Whole electrons as constraints: H₂CNCl as the C–N bond stretches, (6e, 6o)

The model geometry is planar Cs, with these bond lengths in Å: C–N 1.27; N–Cl 1.74; C–H1 1.09; C–H2 1.09. Angles: Cl–N–C 114°, H1–C–N 125°, H2–C–N 116°. Dihedral: H1–C–N–Cl 0°. From there C–N is set to r = 1.27, 2.5, 3.2 and 4.1 Å, the pieces moving rigidly. At each point H is the Coulomb Hamiltonian of 6 electrons in the 6 active orbitals of a ¹A′ CASSCF/cc-pVDZ solution, with 13 inner orbitals (11 a′, 2 a″) kept full. This finite model is defined by its integrals in double precision, and its lower bounds say nothing about the continuum.

The active orbitals are rotated to diagonalize their Löwdin population on one side of the bond, A (C, H1 and H2), assigned to A if that exceeds ½, and made natural within each side. At 4.1 Å, A has orbitals 1 and 2 of these (Cs labels):
1 (a′): on C; C 2p 76%, C 2s 21%
2 (a″): C 2pπ
3 (a′): σ(N–Cl); Cl 3p 53%, N 2p 46%
4 (a″): N 2pπ
5 (a′): N 2p
6 (a′): σ*(N–Cl); N 2p 46%, Cl 3p 42%

E(r) is H's lowest singlet eigenvalue, in millihartree (mEh) from −553.024 hartree, and the stretching energy is E(4.1 Å) − E(1.27 Å). Do the density-matrix lower bounds share out fractions of an electron, and what does it buy to forbid that?

Energy bounds are rounded outwards (lower ones down, upper ones up). The gaps and percentages that follow come from the printed numbers.

⟨H⟩ is linear in the one- and two-electron density matrices (the moments), so its minimum under conditions that every state obeys is a lower bound, here certified in interval arithmetic. The minimizing moments are called the optimum. With annihilators a, occupations n = a†a and their total N, ⟨B†B⟩ ≥ 0 for any linear combination B of monomials aa (D), a†a† (Q) or a†a (G). For aaa (T1) or a†aa (T2), the three-electron terms cancel in ⟨B†B + BB†⟩ ≥ 0. The moments are spin-invariant, and obey the sum rules ⟨X(N − 6)⟩ = ⟨XS_z⟩ = 0 for X = 1 or a†a.

A count K, meaning a sum of occupations with integer coefficients, has integer eigenvalues, so ⟨(K − j)(K − j − 1)⟩ ≥ 0 for every whole j. This cut is linear in the moments. It says that if ⟨K⟩ has the fractional part f, then K's variance is at least f(1 − f), where G only asks for 0.

Full CI gives a numerically exact trial state Ψ, and a stretching energy of 210.383 mEh. Each lower bound below is followed by its gap to the trial energy, as a share of that. N_A counts the active electrons on A, and is listed by its mean and variance (rounded and uncertified).
r | E ≤ | N_A in Ψ | E ≥ by DQG | its N_A | E ≥ by DQG+T1+T2 | its N_A
1.27 Å | 0.380 | 1.856, 0.643 | −4.89 (2.5%) | 1.857, 0.624 | 0.021 (0.17%) | 1.856, 0.641
2.5 Å | 201.868 | 1.981, 0.081 | 192.42 (4.5%) | 1.973, 0.082 | 201.016 (0.40%) | 1.976, 0.081
3.2 Å | 209.912 | 1.999, 0.008 | 205.83 (1.9%) | 1.998, 0.013 | 209.820 (0.044%) | 1.999, 0.009
4.1 Å | 210.763 | 2.000, 0.000 | 208.55 (1.1%) | 2.000, 0.002 | 210.757 (0.0029%) | 2.000, 0.000
At 4.1 Å neither optimum clearly breaks the cut for N_A, but other counts can still be too sharp.

At 4.1 Å, Ψ has the leading weights |112110⟩ 0.965, |110112⟩ 0.024, |111111⟩ 0.010 (digits are occupations), and the mean occupations 1.00, 1.00, 1.94, 1.00, 1.00, 0.06. The DQG optimum has 1.00, 1.00, 1.94, 1.00, 1.00, 0.06. A search over coefficients 0 and ±1 now adds, at first one at a time, cuts that are violated by over 0.001 (n with no arrow counts both spins). Each line describes the optimum under the cuts above it, only the first few are shown, and a sum marked ≈ was taken before rounding. From DQG, each line's cut is the best of up to six tried.

From DQG, where E ≥ 208.55:
K = n₃↓ + n₄ + n₅ + n₆ − n₂ has the mean 2.0326 and the variance 0.0245, below 0.0326×0.9674 = 0.0315 (in Ψ, 2.0294 and 0.0289). Imposing ⟨(K − 2)(K − 3)⟩ ≥ 0 gives E ≥ 208.58, with 1.4% of the gap closed.
K = n₁ + n₃↑ − n₂ has the mean 0.9686 and the variance 0.0225, below 0.9686×0.0314 = 0.0304 (in Ψ, 0.9707 and 0.0289). Imposing ⟨K(K − 1)⟩ ≥ 0 gives E ≥ 208.61, with 2.7% of the gap closed so far.
K = n₁↑ + n₂↑ + n₄↑ + n₅↑ + n₆↓ − n₂↓ − n₄↓ − n₅↓ − n₆↑ has the mean 0.500 and the variance 0.238, below 0.500×0.500 = 0.250 (in Ψ, 0.500 and 0.305). Imposing ⟨K(K − 1)⟩ ≥ 0 gives E ≥ 208.62, with 3.2% of the gap closed so far.

At 2.5 Å, the orbitals are 1 [C 2pπ, a″], 2 [on C, a′], 3 [σ(N–Cl), a′], 4 [N 2p, a′], 5 [N 2pπ, a″] and 6 [σ*(N–Cl), a′], with the first 2 on A. Ψ has the leading weights |112110⟩ 0.883, |102210⟩ 0.042, |122010⟩ 0.026, |110112⟩ 0.022, and the mean occupations 0.99, 0.99, 1.94, 1.01, 1.01, 0.06. The DQG optimum has 0.99, 0.98, 1.93, 1.02, 1.01, 0.07.

From DQG, where E ≥ 192.42:
K = n₂ + n₃↓ + n₄ + n₆ − n₁ has the mean 2.0414 and the variance 0.0352, below 0.0414×0.9586 = 0.0397 (in Ψ, 2.0369 and 0.0453). Imposing ⟨(K − 2)(K − 3)⟩ ≥ 0 gains next to nothing.
K = n₂↑ + n₆↑ − n₆↓ has the mean 0.4904 and the variance 0.2486, below 0.4904×0.5096 = 0.2499 (in Ψ, 0.4941 and 0.2583). Imposing ⟨K(K − 1)⟩ ≥ 0 gains next to nothing.

The lower bounds after up to 24 such cuts each (at most 12 a round), with the share of each gap that the cut for N_A alone closes, and that all of them close (– if the search found none violated by over 0.001 at the start, or there was no gap):
r | DQG and cuts | N_A alone | all cuts | DQG+T1+T2 and cuts | N_A alone | all cuts
1.27 Å | −4.87 (2.5%) | – | 0.4% | 0.021 (0.17%) | – | –
2.5 Å | 192.43 (4.5%) | – | 0.1% | 201.016 (0.40%) | – | –
3.2 Å | 205.90 (1.9%) | – | 1.7% | 209.820 (0.044%) | – | –
4.1 Å | 208.67 (0.99%) | – | 5.4% | 210.757 (0.0029%) | – | –

At 4.1 Å, DQG with cuts (3.5 s, the whole search included) is still looser than DQG+T1+T2 without (0.7 s). In this orbital space the stretching energy is at least 208.55 − 0.380 = 208.17 mEh by DQG, and at least 210.757 − 0.380 = 210.377 by DQG+T1+T2.